Completing the square for Li₄H¹²⁺ as a piece of the body-centred cubic lattice

Nuclei 1–5, of charges 3, 3, 1, 3, 3, are fixed at (0,0,1), (1,1,0), (2,2,1), (3,3,2) and (4,4,1), in units of 0.6/√3. An electron in ℝ³, at distances r₁, …, r₅ from them, has H = −½Δ − 3/r₁ − 3/r₂ − 1/r₃ − 3/r₄ − 3/r₅ in atomic units. We bound its ground energy E from below by an inequality that holds point by point.

Bounds are rounded outwards (lower ones down, upper ones up), and the proved floor on W also leaves a small margin. Gaps, and the percentages of them closed, come from the printed numbers.

For any real vector field F, ‖∇ψ + Fψ‖² ≥ 0 shows that E is at least the infimum of W = V + ½div F − ½|F|², V being H's potential. With unit vectors uᵢ pointing away from the nuclei, div uᵢ = 2/rᵢ. So F = 3u₁ + 3u₂ + u₃ + 3u₄ + 3u₅ cancels V exactly, but reaches |F| = 13 far away and proves only E ≥ −84.5.

The point group C₂h makes the sites within {1,5} and {2,4} equivalent. The distances are
site | to 1 | to 2 | to 3 | to 4 | to 5
1 | 0 | 0.6 | 0.980 | 1.51 | 1.96
2 | 0.6 | 0 | 0.6 | 1.2 | 1.51
3 | 0.980 | 0.6 | 0 | 0.6 | 0.980

Keep those cusps but let F = Σ fᵢuᵢ weaken with tᵢ = rᵢ/(rᵢ + 0.8). Then V + ½div F = Σ [(fᵢ − Zᵢ)/rᵢ + ½uᵢ·∇fᵢ], Zᵢ being the charges. Tuning the coefficients, and then searching among round ones nearby, gives
f₁ = 3 − 5t₁ − 8t₁² + 3.5t₁t₂ + t₁t₃ + 1.5t₁t₄,
f₂ = 3 − 3.5t₂ − 1.5t₂² + 8.5t₂t₁ + t₂t₃ + 2t₂t₄ + 2.5t₂t₅,
f₃ = 1 − 6t₃ − 5.5t₃² + 0.5t₃(t₁+t₅) − 0.5t₃(t₂+t₄),
and the others by symmetry. Far away every t is 1, so Σ fᵢ = 2×(−4) + 2×12 + (−10.5) = 5.5 and W = −15.125. At some nearer points, in floating point, with W from the two rounded columns before it:
point | all tᵢ | all fᵢ | V + ½div F | ½F² | W
midway 1–2 | 0.27 0.27 0.49 0.62 0.68 | 1.69 3.50 −3.20 4.92 −2.04 | −14.265 | 0.383 | −14.648
midway 2–3 | 0.49 0.27 0.27 0.53 0.61 | −0.33 3.84 −1.01 4.54 −1.45 | −14.420 | 1.030 | −15.450
midway 1–3 | 0.38 0.30 0.38 0.57 0.65 | 0.81 3.73 −2.04 4.75 −1.77 | −14.574 | 2.311 | −16.885
midway 1–4 | 0.49 0.42 0.27 0.49 0.61 | −0.12 4.15 −1.02 4.58 −1.41 | −14.423 | 1.959 | −16.382
0.8 beyond 1, seen from the centroid | 0.50 0.63 0.69 0.74 0.78 | 0.50 5.45 −5.79 6.83 −2.41 | −5.543 | 9.396 | −14.939
At a nucleus W stays finite, but can depend on the direction of approach: −16.81 ± 0.49 at 1, −15.72 ± 1.52 at 2 and −17.25 at 3. The lowest value that a search finds is −17.69, at the distances 0.17, 0.67, 1.0, 1.5, 2.0 from the nuclei. Points prove nothing between them, so interval arithmetic covers space, up to symmetry, with about 90000 boxes, and proves W ≥ −17.8 in all of them and beyond. Hence E ≥ −17.8.

W is concave in the coefficients, so tuning them is a convex problem. The proved floors below come from unrounded coefficients, tuned with a penalty on their size and a margin far away to spare boxes; the last column is the optimum without those, on sample points and uncertified. If ten million boxes give no proof, the penalty is raised, and the table counts only the last try. Gaps are measured from the top of −16.531 ≤ E ≤ −16.480, which 14 Sturmian shells give in 1.7 s.
terms in fᵢ | coefficients | E ≥ | gap/(−E) | boxes | time | optimum
tᵢ | 3 | −23.9 | 45% | 7000 | 0.2 s | −23.8
up to tᵢ² | 6 | −21.1 | 28% | 50000 | 0.5 s | −20.9
up to tᵢ⁴ | 12 | −18.9 | 15% | 1000000 | 2.7 s | −18.7
up to tᵢ², tᵢtⱼ | 16 | −17.22 | 4.5% | 1000000 | 3.3 s | −16.80
up to tᵢ³, tᵢtⱼ | 19 | −16.83 | 2.1% | 8000000 | 25 s | −16.79
up to tᵢ⁴, tᵢtⱼ, tᵢ²tⱼ, tᵢtⱼ² | 42 | −16.81 | 2.0% | 4000000 | 14 s | −16.62

From the optimum −20.9, two more powers of tᵢ close 50% of the gap, and the products tᵢtⱼ instead close 93%. Leaving out one product and its symmetric partners lowers the optimum −16.80 to −17.54 for t₁t₂ (0.6 apart), −17.27 for t₁t₄ (1.51 apart), −17.11 for t₂t₄ (1.2 apart), −17.08 for t₂t₃ (0.6 apart) and −16.93 for t₁t₅ (1.96 apart), but widens the fourth row's optimal gap by under a fifth for t₁t₃ (0.980 apart).